Thermal correlation of the spin-½ XY antiferromagnet in a field on the trimerized chain at T = 4

The infinite trimerized chain has sites A, B and C in each cell (x). With a bare letter meaning cell 0, the bonds of type 1 are the translates of A–B and B–C; those of type 2 are the translates of A–C(−1). Each site has Pauli matrices X, Y, Z, and H is the sum of XᵢXⱼ + YᵢYⱼ over bonds of type 1, (1/2) XᵢXⱼ + (1/2) YᵢYⱼ over bonds of type 2 and −2 Zᵢ over sites. Bound ⟨X₁X₂⟩, where spin 1 is on A and spin 2 is on B, in any equilibrium state at temperature T = 4 that has all of H's symmetries.

Bounds are rounded outwards (lower ones down, upper ones up), unless marked "about". Gaps come from the printed numbers.

In equilibrium no local operator a can lower the free energy, which gives the energy–entropy balance ⟨a†[H,a]⟩/T ≥ ⟨a†a⟩ ln(⟨a†a⟩/⟨aa†⟩). The right side is convex, and so at least its tangent (1 + t)⟨a†a⟩ − c⟨aa†⟩ whenever c ≥ eᵗ.

Number the nearby sites 3 = C(−1), 4 = C. Then [H, X₁] = −2iZ₁Y₂ − iZ₁Y₃ − 4iY₁ and [H, Z₁] = −2iY₁X₂ + 2iX₁Y₂ − iY₁X₃ + iX₁Y₃, and so on. Symmetry, with complex conjugation, reduces the averages needed below to m₁ = ⟨X₁X₂⟩, m₂ = ⟨Z₁Z₂⟩, m₃ = ⟨X₁X₄⟩, m₄ = ⟨X₁X₃⟩ and m₅ = ⟨X₂X₃⟩. Each inequality is scaled to whole numbers.

For a lower bound:
a = X₁X₂ + Y₁Y₂ − Z₁Z₂ has ⟨a†a⟩ = 3 + 4m₁ − 2m₂, ⟨aa†⟩ = 3 + 4m₁ − 2m₂ and ⟨a†[H,a]⟩ = −8m₁ − 8m₃ − 4m₄ − 4m₅, and with t = 0, c = 1 gives −2m₁ − 2m₃ − m₄ − m₅ ≥ 0.
a = X₂ − X₁Z₂ − iY₁ + iZ₁Y₂ has ⟨a†a⟩ = 4 − 4m₂, ⟨aa†⟩ = 4 + 4m₂ and ⟨a†[H,a]⟩ = 8m₁ − 4m₄, and with t = 1/8, c = 17/15 gives 1 + 60m₁ + 271m₂ − 30m₄ ≥ 0.
a = Z₂ − iX₁Y₂ + iY₁X₂ − Z₁ has ⟨a†a⟩ = 4 − 8m₁ − 4m₂, ⟨aa†⟩ = 4 + 8m₁ − 4m₂ and ⟨a†[H,a]⟩ = 16 − 40m₁ − 16m₂ + 8m₃ − 4m₄ + 4m₅, and with t = 3/2, c = 9/2 gives 12 + 46m₁ − 12m₂ + 2m₃ − m₄ + m₅ ≥ 0.
Added with weights 22, 1, 22, these make 265 + 1028m₁ + 7m₂ − 74m₄ ≥ 0. As no m exceeds 1 in size, m₁ ≥ −173/514, about −0.337.

For an upper bound:
a = Z₂ has ⟨a†a⟩ = 1, ⟨aa†⟩ = 1 and ⟨a†[H,a]⟩ = −8m₁, and with t = 0, c = 1 gives −m₁ ≥ 0.
So m₁ ≤ 0.

Imposing this for every a on k connected sites, at 12 equally spaced t up to ±1.375, with stationarity and positive density matrices on k + 1 sites, is a semidefinite program. Gaps are relative to the size of a 14-site cluster's uncertified −0.19.
k | shapes of k sites | unknown averages | m₁ ≥ | m₁ ≤ | gap | time
1 | 2 | 6 | −0.934 | 0.003 | 493% | 0.3 s
2 | 2 | 17 | −0.258 | −0.142 | 61% | 0.3 s
3 | 2 | 53 | −0.211 | −0.176 | 18% | 2 s

At k = 3, the range is [−0.708, 0.708] without the balance inequalities, [−0.320, −0.166] with only the negative t, [−0.215, −0.134] with only the positive t, and [−0.221, −0.174] with four t up to ±1.125. Leaving out stationarity changes neither end by as much as 0.001. At other temperatures, with the t spaced to suit, it is [−0.063, −0.060] at T = 16, [−0.121, −0.112] at T = 8, [−0.281, −0.196] at T = 2 and [−0.250, −0.141] at T = 1.